The magnetization curve of the spin-(½, 1, 1) Heisenberg distorted diamond chain

Each cell n ∈ ℤ has spins aₙ, bₙ and cₙ of lengths ½, 1 and 1 (ħ = 1), and

H = H₀ − h Sᶻ_total, with H₀ = Σₙ [aₙ·bₙ + cₙ·aₙ₊₁ − bₙ·cₙ + 0.5 (aₙ·cₙ + bₙ·aₙ₊₁)].

Bound M, the ground state's Sᶻ per cell, for h ≥ 0.

Bounds on energies, M and h are rounded outwards (lower ones down, upper ones up). Widths come from the printed bounds.

Let e(h) be the ground-state energy per cell. At h = 2.4, the translates of

K = 0.5 a₁·b₁ + 0.5 a₂·b₂ + c₁·a₂ − b₂·c₂ + 0.5 a₁·c₁ + 0.5 b₁·a₂ − aᶻ₁ − 1.4 aᶻ₂ − 1.75 bᶻ₁ − 0.65 bᶻ₂ − 2.5 cᶻ₁ + 0.1 cᶻ₂

add up to H. The lowest sectors of K begin at −5.989 for total Sᶻ = 1 (61 states), −6.281 for 2 (40), −6.5105 for 3 (19) and −6.440 for 4 (6). So e(2.4) ≥ −6.511.

Below, L ≤ e comes in the same way from clusters of up to eight spins, with optimized weights. These are separate certificates, which are not printed, and L(2.4) = −6.4882 improves on the bound from K. A matrix-product state with ⟨H₀⟩ ≤ ε and magnetization m (both rounded safely) gives e ≤ U = ε − hm, rounded up. Reversing all spins shows that M ≥ 0 for h > 0. A ground state at h is a trial state at h′, so (h′ − h)M ≤ U(h) − L(h′), and the best h′ on each side gives the last column. A cluster certificate proves M = 2.5 for h > 3.751.

h | ε | m | U | L | proved M
0 | −2.8861 | 1.5 | −2.8861 | −2.902 | within ±1.51
0.3 | −2.8861 | 1.5 | −3.3361 | −3.3442 | 1.447 to 1.501
0.6 | −2.8861 | 1.5 | −3.7861 | −3.7913 | 1.473 to 1.502
0.9 | −2.8861 | 1.5 | −4.2361 | −4.2398 | 1.486 to 1.502
1.2 | −2.8861 | 1.5 | −4.6861 | −4.6889 | 1.491 to 1.502
1.5 | −2.8861 | 1.5 | −5.1361 | −5.1383 | 1.4942 to 1.5024
1.8 | −2.8861 | 1.5 | −5.5861 | −5.588 | 1.4958 to 1.5033
2.1 | −2.8861 | 1.5 | −6.0361 | −6.038 | 1.4969 to 1.5049
2.4 | −2.8861 | 1.5 | −6.4861 | −6.4882 | 1.497 to 1.510
2.7 | −2.8861 | 1.5 | −6.9361 | −6.939 | 1.498 to 1.540
3 | −2.5909 | 1.5988 | −7.3873 | −7.398 | 1.49 to 1.85
3.3 | −1.6082 | 1.9129 | −7.9207 | −7.942 | 1.74 to 2.11
3.6 | −0.7023 | 2.175 | −8.5323 | −8.552 | 1.96 to 2.40
3.9 | 0.5 | 2.5 | −9.25 | −9.25 | 2.5

The trial energy −2.8861 − 1.5h exceeds L(0.3) by at most 0.0081 and L(2.7) by at most 0.0029, so 1.5 − 0.0081/(h − 0.3) ≤ M ≤ 1.5 + 0.0029/(2.7 − h) in between. For 0.675 ≤ h ≤ 2.025, this keeps M within 1.478 to 1.505, where 3/2 is 3/5 of saturation. The trial state at h = 0 has, averaged over n, ⟨aᶻₙ⟩ = −0.385, ⟨bᶻₙ⟩ = 0.942, ⟨cᶻₙ⟩ = 0.942, ⟨aₙ·bₙ⟩ = −0.673, ⟨cₙ·aₙ₊₁⟩ = −0.673, ⟨bₙ·cₙ⟩ = 0.989, ⟨aₙ·cₙ⟩ = −0.552 and ⟨bₙ·aₙ₊₁⟩ = −0.552.

At h = 1.5, the rows 0.6 and 2.4 give (−3.7913 + 5.1361)/0.9 ≤ M ≤ (−5.1361 + 6.4882)/0.9. That interval depends on the cluster (a run of sites in the order a₁, b₁, c₁, a₂, …) as follows. The row a₁…c₂ beats the −6.511 of K on the same cluster, because K has simple weights in place of the optimal ones.

best of up to three clusters of each length, by the sum of both L | L(0.6) | L(2.4) | M(1.5) | width, as a part of saturation | time
a₁…a₂ | −4.07 | −6.55 | 1.18 to 1.58 | 16% | 0.03 s
a₁…b₂ | −3.903 | −6.516 | 1.37 to 1.54 | 6.8% | 0.05 s
a₁…c₂ | −3.803 | −6.504 | 1.481 to 1.520 | 1.6% | 0.1 s
a₁…a₃ | −3.7914 | −6.4884 | 1.4941 to 1.5026 | 0.34% | 0.2 s
first table (up to 8 spins) | −3.7913 | −6.4882 | 1.4942 to 1.5024 | 0.33% | 0.9 s

The rounded table can't prove an exactly flat plateau, but it limits how wide one can be. A state of magnetization M has ⟨H₀⟩ ≥ L + hM for every row of the first table. To be a ground state it must lie at or below every trial energy, which is possible only between the fields listed here for chosen values of M.

M | ⟨H₀⟩ ≥ | lowest h | highest h
1/2 | −2.902 | 0 | (−2.8861 + 2.902)/(1.5 − 0.5) ≤ 0.02
3/2 | −2.888 | 0 | (−2.5909 + 2.888)/(1.5988 − 1.5) ≤ 3.01